Closed-form bounds for a C₁₄H₁₂ hydrocarbon with two hexagons in the Hubbard model

The molecule is C₁₄H₁₂, with the SMILES C=Cc1ccc2c(C=C)cccc2c1. Its 14 carbons, numbered in that order, have one π orbital each, and the 15 bonds are 1–2–…–9, 10–11–12–13–14, 3–14, 6–13 and 7–10. The Hamiltonian is H = −t Σ hᵢⱼ + U Σ nᵢ↑nᵢ↓, where hᵢⱼ = Σσ (c†ᵢσ cⱼσ + h.c.) hops along a bond. Here t = 1 and U = 4, so energies are in units of t.

We bracket E₀, the lowest energy of this finite lattice model with 14 π electrons, from the bond graph and its spectrum. Working figures are rounded, while bounds come from interval arithmetic.

Bounds are rounded outwards (lower ones down, upper ones up), and working figures to the nearest. Gaps and percentages come from the printed bounds, and a percentage after “at least” is rounded down.

The graph is bipartite, with the seven atoms 1, 3, 5, 7, 9, 11 and 13 on one sublattice and seven on the other, so by Lieb's theorem the ground state has spin 0. Its adjacency matrix A has no zero eigenvalues, and the eigenvalues are ±x, where y = x² solves y⁷ − 15y⁶ + 85y⁵ − 234y⁴ + 334y³ − 242y² + 80y − 9 = 0. So x = 2.39236, 1.90379, 1.48709, 1.30537, 1, 0.71542 and 0.47429. Dropping the repulsion gives E₀ ≥ −2Σx ≥ −18.557.

Langer and Mattis's bound splits H − 14 by spin, into two copies of Tσ + Σsᵢ(nᵢσ − ½), where Tσ is one spin's hopping and sᵢ = 2nᵢ,−σ − 1 = ±1 is conserved. With s the diagonal matrix of those signs, each is at least −½tr√(A² + 1 − (As + sA)). Changing sign on one sublattice reverses only the last term, so by concavity it can be dropped:
E₀ ≥ 14 − tr√(A² + 1) ≈ 14 − 2(2.5929 + 2.1504 + 1.7920 + 1.6444 + 1.4142 + 1.2296 + 1.1068) = −9.8606, and the certified bound is E₀ ≥ −9.861.

Counting closed walks avoids the eigenvalues. From tr A² = 30, Jensen's inequality gives E₀ ≥ 14 − 14√(15/7 + 1) ≥ −10.820. The graph has 15 bonds, 20 two-bond paths, 27 three-bond paths, four three-armed stars and two 6-cycles, so tr A⁴ = 2×15 + 4×20 = 110 and tr A⁶ = 2×15 + 12×20 + 6×27 + 12×4 + 12×2 = 504. The Gauss rule with these moments of y = x² has nodes at the roots of 160y² − 939y + 755, 0.9616 and 4.9071, with weights 9.8086 and 4.1914. It can only overestimate √(y + 1), whose fourth derivative is negative, so E₀ ≥ −9.925, which recovers 93% of the 0.959 that Jensen lost.

For upper bounds, let the two spins fill the negative levels of −A with opposite staggered potentials ±Δ. At Δ = 1.5, with ω = √(x² + Δ²), each eigenvalue ±x contributes −x²/ω to the hopping energy and Δ/ω to the total staggered moment.

x | eigenvalues | ω | x²/ω | Δ/ω
2.39236 | 2 | 2.8237 | 2.0269 | 0.5312
1.90379 | 2 | 2.4237 | 1.4954 | 0.6189
1.48709 | 2 | 2.1122 | 1.0470 | 0.7102
1.30537 | 2 | 1.9885 | 0.8569 | 0.7543
1.00000 | 2 | 1.8028 | 0.5547 | 0.8320
0.71542 | 2 | 1.6619 | 0.3080 | 0.9026
0.47429 | 2 | 1.5732 | 0.1430 | 0.9535

The hopping energy is −12.8638, and the moment per atom is m = 0.75753. Each atom's double occupancy is (1 − mᵢ²)/4, and uneven moments only lower the total, so this spin-density wave's repulsion is at most 14(1 − m²) ≈ 5.9661, and E₀ ≤ −6.897. A self-consistent unrestricted determinant reaches −6.941, with |n↑ − n↓| = 0.87 (1, 9), 0.78 (14), 0.77 (2, 4, 8, 10, 12), 0.76 (5, 11), 0.68 (6, 7) and 0.67 (3, 13) on the atoms in brackets.

The free determinant Φ can also be mixed with Σ(nᵢ↑ − ½)(nᵢ↓ − ½)Φ. Φ's bond orders pᵢⱼ = (sign A)ᵢⱼ are 0.909 (1–2), 0.408 (2–3), 0.554 (3–4), 0.661 (3–14), 0.732 (4–5), 0.562 (5–6), 0.509 (6–7), 0.519 (6–13), 0.424 (7–8), 0.654 (7–10), 0.900 (8–9), 0.622 (10–11), 0.712 (11–12), 0.547 (12–13) and 0.567 (13–14). Before rounding, they have Σp⁴ = 3.0512 over all pairs and Σp³ = 4.1499 over bonds. By Wick's theorem the new state has norm² v = (14 + 2×3.0512)/16 = 1.2564, and lies (18.5566 + 2×4.1499)/(4v) = 5.3439 above Φ. This two-state mixture has about −4.5566 + 2.67195 − √(2.67195² + 16v), and gives E₀ ≤ −7.104.

A product of singlets puts the six-electron ground state on the hexagon {3, 4, 5, 6, 13, 14} (at most −3.6687) and the two-electron one on 1–2, 7–10, 8–9 and 11–12 (2 − √8 = −0.8284 each). The other five bonds average to zero, so E₀ ≤ −6.982.

With the two-state mixture, −9.861 ≤ E₀ ≤ −7.104, a gap of 39% of that state's binding energy from separate atoms. A matrix-product state of bond dimension 200 reaches −8.621, so at least 55% of that gap is on the upper side. The ground state is also a trial state at any other U′, with energy E₀ + (U′ − 4)D, where D = Σ⟨nᵢ↑nᵢ↓⟩. Langer and Mattis's bound is −14.219 at U′ = 1.5 and −6.068 at U′ = 8.5, so (−6.068 + 8.621)/4.5 ≤ D ≤ (−8.621 + 14.219)/2.5. The mean double occupancy D/14 therefore lies between 0.040 and 0.160.